Is Seidl's plan optimal for three electrons with a softened Coulomb repulsion?

On a continuous line, the unit cells from x = 0 to 12 have constant densities ρ = A 0.2, B 0.25, C 0.3, D 0.35, E 0.5, F 0.35, G 0.3, H 0.2, J 0.2, K 0.15, L 0.1, M 0.1. Pairs at distance d repel with w = 1/√(d² + 6.25). V is the least mean repulsion of any plan, a joint distribution of the 3 positions with density ρ.

Bounds on V are rounded outwards (lower ones down, upper ones up), and percentages come from the printed numbers. Numbers after “at least” are rounded down, and those after “within” up, as is the constant κ.

With ∫xρ = 15.4 and ∫x²ρ = 103.900, the mean d² of a pair is at most (103.900 − 237.16/3) ≈ 24.85, which would need a fixed centre of mass. As w is falling and convex in d², V ≥ 0.537.

The running totals of ρ are 0.2, 0.45, 0.75, 1.1, 1.6, 1.95, 2.25, 2.45, 2.65, 2.8, 2.9, 3. Seidl's plan puts particles where they reach t, t + 1 and t + 2, for t uniform in (0, 1), moving linearly through
t | positions | repulsion, at the unrounded positions
0 | 0, 3.71, 6.17 | 0.659
0.1 | 0.5, 4, 6.5 | 0.669
0.2 | 1, 4.2, 6.83 | 0.679
0.25 | 1.2, 4.3, 7 | 0.681
0.45 | 2, 4.7, 8 | 0.667
0.6 | 2.5, 5, 8.75 | 0.653
0.65 | 2.67, 5.14, 9 | 0.649
0.75 | 3, 5.43, 9.67 | 0.631
0.8 | 3.14, 5.57, 10 | 0.621
0.9 | 3.43, 5.86, 11 | 0.587
0.95 | 3.57, 6, 11.5 | 0.573
1 | 3.71, 6.17, 12 | 0.559
Integrating over t gives V ≤ 0.6469149. The plan would be optimal if w were convex in d, but w is concave below d ≈ 1.77. The tangent at d = 3.19 stays under w down to 0, and using it on that stretch makes w convex and gives V ≥ 0.6442801. The two differ because neighbours come within 2.43.

A plan on cell centres becomes a continuous one, with the same distances, when all particles slide together across their cells. This one gives V ≤ 0.6538:
probability | cells | d | repulsion, rounded
0.1 | ADG | 3, 6, 3 | 0.2561 + 0.1538 + 0.2561 = 0.6660
0.1 | AEG | 4, 6, 2 | 0.2120 + 0.1538 + 0.3123 = 0.6781
0.05 | BEG | 3, 5, 2 | 0.2561 + 0.1789 + 0.3123 = 0.7473
0.2 | BEH | 3, 6, 3 | 0.2561 + 0.1538 + 0.2561 = 0.6660
0.15 | CEJ | 2, 6, 4 | 0.3123 + 0.1538 + 0.2120 = 0.6781
0.05 | CFJ | 3, 6, 3 | 0.2561 + 0.1538 + 0.2561 = 0.6660
0.1 | CFK | 3, 7, 4 | 0.2561 + 0.1345 + 0.2120 = 0.6026
0.05 | DFK | 2, 6, 4 | 0.3123 + 0.1538 + 0.2120 = 0.6781
0.1 | DFL | 2, 7, 5 | 0.3123 + 0.1345 + 0.1789 = 0.6257
0.05 | DFM | 2, 8, 6 | 0.3123 + 0.1193 + 0.1538 = 0.5854
0.05 | DGM | 3, 8, 5 | 0.2561 + 0.1193 + 0.1789 = 0.5543

For a lower bound, take any plan and round each coordinate up or down at random, independently and without bias, to a mesh of spacing h. That adds a variance of h²/6 on average, so if w″ ≤ κ the repulsion rises by at most κh²/6 for each pair, or κh²/2 in all. Here w″ peaks at d² = 9.375, and κ = 0.013 suffices. Whatever the plan, each cell's weight goes equally to its ends, giving node occupations m. So for any potential u on the nodes, the rounded plan costs at least the mesh bound, Σmu + min(repulsion − Σu), minimized over all their configurations. For h = 1, with an optimal u rounded:
x = 0, 1, 2, 3, 4, 5, 6, 7, 8, 9, 10, 11, 12: m = 0.1, 0.225, 0.275, 0.325, 0.425, 0.425, 0.325, 0.25, 0.2, 0.175, 0.125, 0.1, 0.05; u = 0.0927, 0.1618, 0.2431, 0.3187, 0.3902, 0.3821, 0.359, 0.2776, 0.2044, 0.141, 0.0886, 0.0403, 0
Rounded down, Σmu is 0.81106 and the minimum is −0.16374, with particles at 4, 6 and 11.

Finer meshes, with upper bounds from sliding plans across cells of side h (the best of which stands for V in gap/V), give
h | nodes | mesh bound | κh²/2, rounded up | V ≥ | V ≤ | gap/V | time
1 | 13 | 0.6473 | 0.0065 | 0.6408 | 0.6538 | 2.0% | <0.01 s
1/2 | 25 | 0.6466 | 0.0017 | 0.6449 | 0.6486 | 0.57% | 0.01 s
1/4 | 49 | 0.64696 | 0.00041 | 0.64655 | 0.64730 | 0.12% | 0.02 s
1/8 | 97 | 0.646920 | 0.000102 | 0.646818 | 0.647024 | 0.032% | 0.07 s
1/16 | 193 | 0.646910 | 0.000026 | 0.646884 | 0.646943 | 0.0091% | 0.4 s
1/32 | 385 | 0.6469157 | 0.0000064 | 0.6469093 | 0.6469208 | 0.0018% | 3 s

The best of these bounds are 0.6469093 ≤ V ≤ 0.6469149, so Seidl's plan is within 0.00087%, but not proved optimal. Changing the range in w = 1/√(d² + s), and taking the better of the mesh h = 1/16 and the bounds from Seidl's plan:
s | V ≥ | V ≤ | Seidl's plan | which is
1 | 0.7787 | 0.7788 | 0.7788 | optimal, as the tangent at d = 1.28 leaves w unchanged at all its distances
2.25 | 0.7385 | 0.7386 | 0.7386 | optimal, as the tangent at d = 1.91 leaves w unchanged at all its distances
16 | 0.52295 | 0.52297 | 0.52448 | too high by at least 0.28%
56.25 | 0.34286 | 0.34288 | 0.34613 | too high by at least 0.94%